Intensity-dependent Rabi model with a Stark term and a Kerr term: lowest level of a sector

A doublet (σz = ±1, σ₊ = σ₋† = |↑⟩⟨↓|) couples to an untruncated oscillator a. In units of a's quantum,
H = a†a + 0.25σz + 0.1σz a†a + 0.5a†²a² + 0.4(a√(a†a) + √(a†a)a†)(σ₊ + σ₋).
Enclose the lowest energy E among the states that H connects to |0,↑⟩ (no quanta).

Bounds are rounded outwards (lower ones down, upper ones up). Gaps, misses and percentage errors come from the printed numbers.

a√(a†a)σ₋ annihilates |0,↑⟩, and √(a†a)a†σ₋ and √(a†a)a†σ₊ alternately generate |0,↑⟩, |1,↓⟩, |2,↑⟩, |3,↓⟩, |4,↑⟩, …. In this chain d(n) = ⟨n|H|n⟩ and β(n) = ⟨n−1|H|n⟩², counting sites from 0.
|2j,↑⟩: d(2j) = 2j + 0.25 + 0.1(2j) + 0.5(2j)(2j−1) = 2j² + 1.2j + 0.25, β(2j) = 0.16(2j)².
|2j+1,↓⟩: d(2j+1) = (2j+1) − 0.25 − 0.1(2j+1) + 0.5(2j+1)(2j) = 2j² + 2.8j + 0.65, β(2j+1) = 0.16(2j+1)².
Thus d = 0.25, 0.65, 3.45, 5.45, 10.65, 14.25, 21.85, 27.05, … and β = 0, 0.16, 0.64, 1.44, 2.56, 4, 5.76, 7.84, ….

For any weight q > 0, a link can lower the energy by at most qψ(n)² + (β/q)ψ(n−1)², by a completed square. So H ≥ diag R, with R(n) = d(n) − q(n) − β(n+1)/q(n+1) and q(0) = 0. The weights q(2j) = 1.25(2j) and q(2j+1) = 0.5(2j+1) give
R(2j) = 2j² + 1.2j + 0.25 − 1.25(2j) − 0.32(2j+1) = 2j² − 1.94j − 0.07,
R(2j+1) = 2j² + 2.8j + 0.65 − 0.5(2j+1) − 0.128(2j+2) = 2j² + 1.544j − 0.106.
So R = −0.07, −0.106, −0.01, 3.438, 4.05, … and E ≥ R(1) = −0.106.

Now keep sites 0 to 4 exact. For the tail, q(2j) = 1.6(2j) and q(2j+1) = 1.6(2j+1) give
R(2j) = 2j² + 1.2j + 0.25 − 1.6(2j) − 0.1(2j+1) = 2j² − 2.2j + 0.15,
R(2j+1) = 2j² + 2.8j + 0.65 − 1.6(2j+1) − 0.1(2j+2) = 2j² − 0.6j − 1.15.
Beyond site 4, R(n) ≥ R(5) = 5.65 ≥ x = −0.063, so there the pivots of H − x, eliminated inwards by p(n) = d(n) − x − β(n+1)/p(n+1), are at least q(n). From q(5) = 8, rounding down:
p(4): 10.713 − 4/8 → 10.213
p(3): 5.513 − 2.56/10.213 → 5.262
p(2): 3.513 − 1.44/5.262 → 3.239
p(1): 0.713 − 0.64/3.239 → 0.515
p(0): 0.313 − 0.16/0.515 → 0.002
All are positive, so E ≥ −0.063. The state ψ = (20, −16, 4, −1) has Σψ² = 673 and Σdψ² = 100 + 166.4 + 55.2 + 5.45 = 327.05, and the links subtract 2(320√0.16 + 64√0.64 + 4√1.44) ≥ 368, so ⟨H⟩ ≤ (327.05 − 368)/673 ≤ −0.06.

The coupling lowers the level by S = d(0) − E ≈ 0.311. Each row is a separate certificate, whose pivots keep more digits than the worked ones.
last site kept | lower (pivots) | upper (chain cut there) | gap/S | time
1 | −0.063 | 0.003 | 0.21 | 3 ms
2 | −0.0621 | −0.0557 | 0.021 | 3 ms
3 | −0.06162 | −0.06115 | 0.0015 | 4 ms
4 | −0.061431 | −0.061416 | 4.8e-5 | 5 ms
5 | −0.06142417 | −0.06142382 | 1.1e-6 | 4 ms
6 | −0.0614239780 | −0.0614239730 | 1.6e-8 | 5 ms

The bound −0.106 misses by 14% of S, of which 63% is ⟨R⟩ − R(1) and 37% the dropped squares. Uncertified, ⟨a†a⟩ ≈ 0.417 and ⟨σz⟩ ≈ 0.261.

Second-order perturbation theory about site 0 gives 0.25 − 0.16/0.4 ≈ −0.150, which is too low by 28% of S. Fourth order adds (0.16/0.4²)(0.16/0.4 − 0.64/3.2) ≈ 0.200, and the sum, 0.050, is too high by 36% of S. Without the even links (rotating-wave approximation) the lowest level is in the pair |0,↑⟩, |1,↓⟩, at 0.45 − √(0.2² + 0.16) ≈ 0.0028, which is too high by 21% of S.

With the couplings scaled by λ, new round weights, and the miss and S taken from each row's upper bound:
λ | bound from the least R | E | its miss/S
0.25 | 0.225000 | [0.225716, 0.225717] | 3.0%
0.5 | 0.15000 | [0.15930, 0.15931] | 10%
1.5 | −0.638 | [−0.375, −0.374] | 42%
2 | −1.374 | [−0.785, −0.784] | 57%
3 | −2.650 | [−1.980, −1.979] | 30%